Four-photon Rabi model with a Kerr term: can a converged truncation be trusted?

A doublet (σz = ±1, σ₊ = σ₋† = |↑⟩⟨↓|) couples to an untruncated oscillator a. In units of a's quantum,
H = a†a + 2.5σz + 0.025a†²a² + 0.01(a⁴ + a†⁴)(σ₊ + σ₋).
Among the states that H connects to |0,↓⟩ (no quanta), the lowest level seems to settle when a few are kept. Is that plateau the sector's ground energy?

Bounds are rounded outwards (lower ones down, upper ones up). Gaps and percentages come from the printed numbers, and the percentage for the plateau is rounded up.

a⁴σ₊ annihilates |0,↓⟩, and a†⁴σ₊ and a†⁴σ₋ alternately generate |0,↓⟩, |4,↑⟩, |8,↓⟩, |12,↑⟩, |16,↓⟩, …. In this chain d(n) = ⟨n|H|n⟩ and β(n) = ⟨n−1|H|n⟩², counting sites from 0.
|8j,↓⟩: d(2j) = 8j − 2.5 + 0.025(8j)(8j−1) = 1.6j² + 7.8j − 2.5, β(2j) = 0.0001(8j)(8j−1)(8j−2)(8j−3).
|8j+4,↑⟩: d(2j+1) = (8j+4) + 2.5 + 0.025(8j+4)(8j+3) = 1.6j² + 9.4j + 6.8, β(2j+1) = 0.0001(8j+4)(8j+3)(8j+2)(8j+1).
Thus d = −2.5, 6.8, 6.9, 17.8, 19.5, 32, 35.3, 49.4, … and β = 0, 0.0024, 0.168, 1.188, 4.368, 11.628, 25.5024, 49.14, ….

Cut after sites 1, 2, 3, 4, 6 and 8, the chain gives the upper bounds −2.50025805, −2.50025855, −2.50025855, −2.50025855, −2.50025855 and −2.50025855.

Further along, a flat wave of alternating sign has about this energy:
n | (d(n) + d(n+1))/2 | β(n+1) | β(n+2) | mean d minus both √β
2 | 12.35 | 1.188 | 4.368 | 9.17
4 | 25.75 | 11.628 | 25.5024 | 17.3
10 | 85.15 | 325.8024 | 466.992 | 45.5
20 | 248.15 | 4630.8024 | 5596.536 | 105
40 | 814.15 | 69722.4024 | 76845.384 | 273
100 | 4432.15 | 2624562.0024 | 2730458.808 | 1160
200 | 16862.15 | 41474244.0024 | 42307349.448 | 3918
400 | 65722.15 | 659464968.0024 | 666074026.728 | 14234

For any weight q > 0, a link can lower the energy by at most qψ(n)² + (β/q)ψ(n−1)², by a completed square. So H ≥ diag R, with R(n) = d(n) − q(n) − β(n+1)/q(n+1) and q(0) = 0. The weights q(2j) = 0.02(8j)(8j−1) and q(2j+1) = 0.02(8j+4)(8j+3) give
R(2j) = 1.6j² + 7.8j − 2.5 − 0.02(8j)(8j−1) − 0.005(8j+2)(8j+1) = 7.84j − 2.51,
R(2j+1) = 1.6j² + 9.4j + 6.8 − 0.02(8j+4)(8j+3) − 0.005(8j+6)(8j+5) = 7.84j + 6.41.
So the lowest energy is E ≥ R(0) = −2.51.

Now keep up to 4 sites exact. Beyond site 3, R(n) ≥ R(4) = 13.17 ≥ x = −2.50027, so there the pivots of H − x, eliminated inwards by p(n) = d(n) − x − β(n+1)/p(n+1), are at least q(n). From q(4) = 4.8, rounding down:
p(3): 20.30027 − 4.368/4.8 → 19.39027
p(2): 9.40027 − 1.188/19.39027 → 9.339
p(1): 9.30027 − 0.168/9.339 → 9.28228
p(0): 0.00027 − 0.0024/9.28228 → 0.00001
All are positive, so E ≥ −2.50027. Each row below is a separate certificate, whose pivots keep more digits than the worked ones. With S = d(0) − E ≈ 2.59e-4:
last site kept | lower (pivots) | upper (chain cut there) | gap/S | time
1 | −2.5002623 | −2.5002580 | 0.017 | 6 ms
2 | −2.500258580 | −2.500258554 | 1.0e-4 | 10 ms
3 | −2.5002585575 | −2.5002585573 | 7.7e-7 | 5 ms

So the plateau is the lowest level, to within 0.003% of S. The last trial state peaks on site 0, |0,↓⟩, with ⟨a†a⟩ ≈ 1.12e-4 and ⟨σz⟩ ≈ −1.000 (uncertified). The first bound is short by 3761% of S.